Zero-point isotope shift between ¹³⁸Ba⁷⁸Se and ¹³⁸Ba⁸⁰Se

The ¹Σ⁺ state of ¹³⁸Ba⁷⁸Se, not rotating, is modelled in cm⁻¹ on the whole line by

H = −0.487575 d²/dx² + V, V = 31750y² + 1700y³ + 200y⁴ − 1600y⁵, y = 1 − e⁻ˣ < 1.

Here x = 1.2(r − 2.691) for a bond length r in Å, and the reduced mass 49.7872 u gives the kinetic coefficient K = 0.487575. V was fitted to CCSD(T)/def2-TZVPP energies from 2.42 to 3.06 Å (rms error 0.5 cm⁻¹ about its unrounded minimum) and made to keep a single well outside that range; the rounded numbers define H.

For ¹³⁸Ba⁸⁰Se (reduced mass 50.596 u) V is the same and K = 0.479781. With E(K) the lowest eigenvalue, bound Δ = E(0.487575) − E(0.479781), and the rms spread of r in ¹³⁸Ba⁷⁸Se. All claims are about this model, not about experiment.

Bounds, including derived ones and any figure marked "at least", are rounded outwards (lower ones down, upper ones up). Percentages of Δ come from the printed bounds, and ⟨V⟩ is the printed upper bound less the kinetic energy.

Sturm's theorem gives V ≥ 31153(y + 0.00011)² − 0.02, a Morse curve, so at each K used below

E(K) ≥ 1.00011√(31153K) − K/4 − 0.02.

This is 123.11 for ¹³⁸Ba⁷⁸Se and 122.12 for ¹³⁸Ba⁸⁰Se. The state exp(−px − be⁻ˣ) has kinetic energy Kp/2. For ¹³⁸Ba⁷⁸Se, p = 254.74 and b = 255.2 give 62.102428 and ⟨V⟩ ≈ 62.204478, so E ≤ 124.306906, with energy variance 0.1264. For ¹³⁸Ba⁸⁰Se, p = 256.74 and b = 257.2 give 61.589487 and ⟨V⟩ ≈ 61.720786, so E ≤ 123.310273, with energy variance 0.1224. From V ≥ 31000y², the next levels are at least 367.7 and 364.7. Temple's inequality subtracts 0.1264/243.39 and 0.1224/241.39, leaving the lower bounds 124.306386 and 123.309764.

Subtracting gives −0.3 ≤ Δ ≤ 2.2 with the Morse bound, which does not even fix the sign. But H is linear in K, so E(K) is concave, and the slope Δ/0.007794 lies between those of chords reaching a distance h further out on either side, to fictitious masses. Errors in E are then multiplied by 0.007794/h, while curvature costs more as h grows. With h = 0.2, the Morse formula gives E(0.687575) ≥ 146.18 and E(0.279781) ≥ 93.27, so

(146.18 − 124.306906)/0.2 ≤ Δ/0.007794 ≤ (123.310273 − 93.27)/0.2, or 0.85 ≤ Δ ≤ 1.18.

The table repeats this with three grades of bound on E, each also calculated at the fictitious masses. The last multiplies the trial state by a sextic in y (6 ms per mass), which gives [124.3067376, 124.3067377] and [123.3101054, 123.3101055] for the two real ones.

Δ from | Morse | Temple | Temple, 7 functions
subtraction | [−0.3, 2.2] | [0.9961, 0.9972] | [0.9966321, 0.9966323]
h = 0.2 | [0.85, 1.18] | [0.90, 1.14] | [0.90, 1.14]
h = 0.07 | [0.81, 1.17] | [0.959, 1.041] | [0.959, 1.041]
h = 0.02 | [0.50, 1.47] | [0.982, 1.012] | [0.982, 1.012]
h = 0.005 | [−0.9, 2.9] | [0.989, 1.005] | [0.990, 1.004]
h = 0.001 | [−9, 11] | [0.987, 1.006] | [0.9921, 1.0012]

With the Morse bound, chords at h = 0.2 narrow the width from 251% of Δ to 33%. With Temple's, subtraction (0.11% of Δ) beats the best chords (1.6%, at h = 0.005). With 7 functions, subtraction (2.0×10⁻⁵% of Δ) beats the best chords (0.91%, at h = 0.001). The table's best ends give 0.9966321 ≤ Δ ≤ 0.9966323 cm⁻¹. The harmonic rule √31750·(√0.487575 − √0.479781) = 0.998453 is too high by at least 0.0018; less the Morse term 0.007794/4 it is 0.996505, too low by at least 0.00012.

The slope dE/dK is ⟨−d²/dx²⟩. Chords to K = 0.487575 ± 0.0005, with 11 functions, put it between 127.325 and 127.391, so Heisenberg's inequality gives Var x ≥ 1/(4·127.391). In the other direction, the sum rule Σₙ(Eₙ − E₀)|x₀ₙ|² = 0.487575 gives Var x ≤ 0.487575/(E₁ − E₀). From V ≥ 31200(y + 0.0006)² − 1, E₂ ≥ 613, and Lehmann's method with 10 functions proves E₁ − E₀ ≥ 247.947. Dividing by the scale 1.2 Å⁻¹, the rms spread of r in ¹³⁸Ba⁷⁸Se lies in [3.6916, 3.6954] pm. A grid solution has 3.6938 pm, with 0.18% of the sum rule beyond n = 1 (both uncertified). The harmonic value 3.68874 pm is too low by at least 0.0028 pm.

Gaps and ratios use the printed bounds unless stated. Intermediate decimals and uncertified values are each rounded from full precision.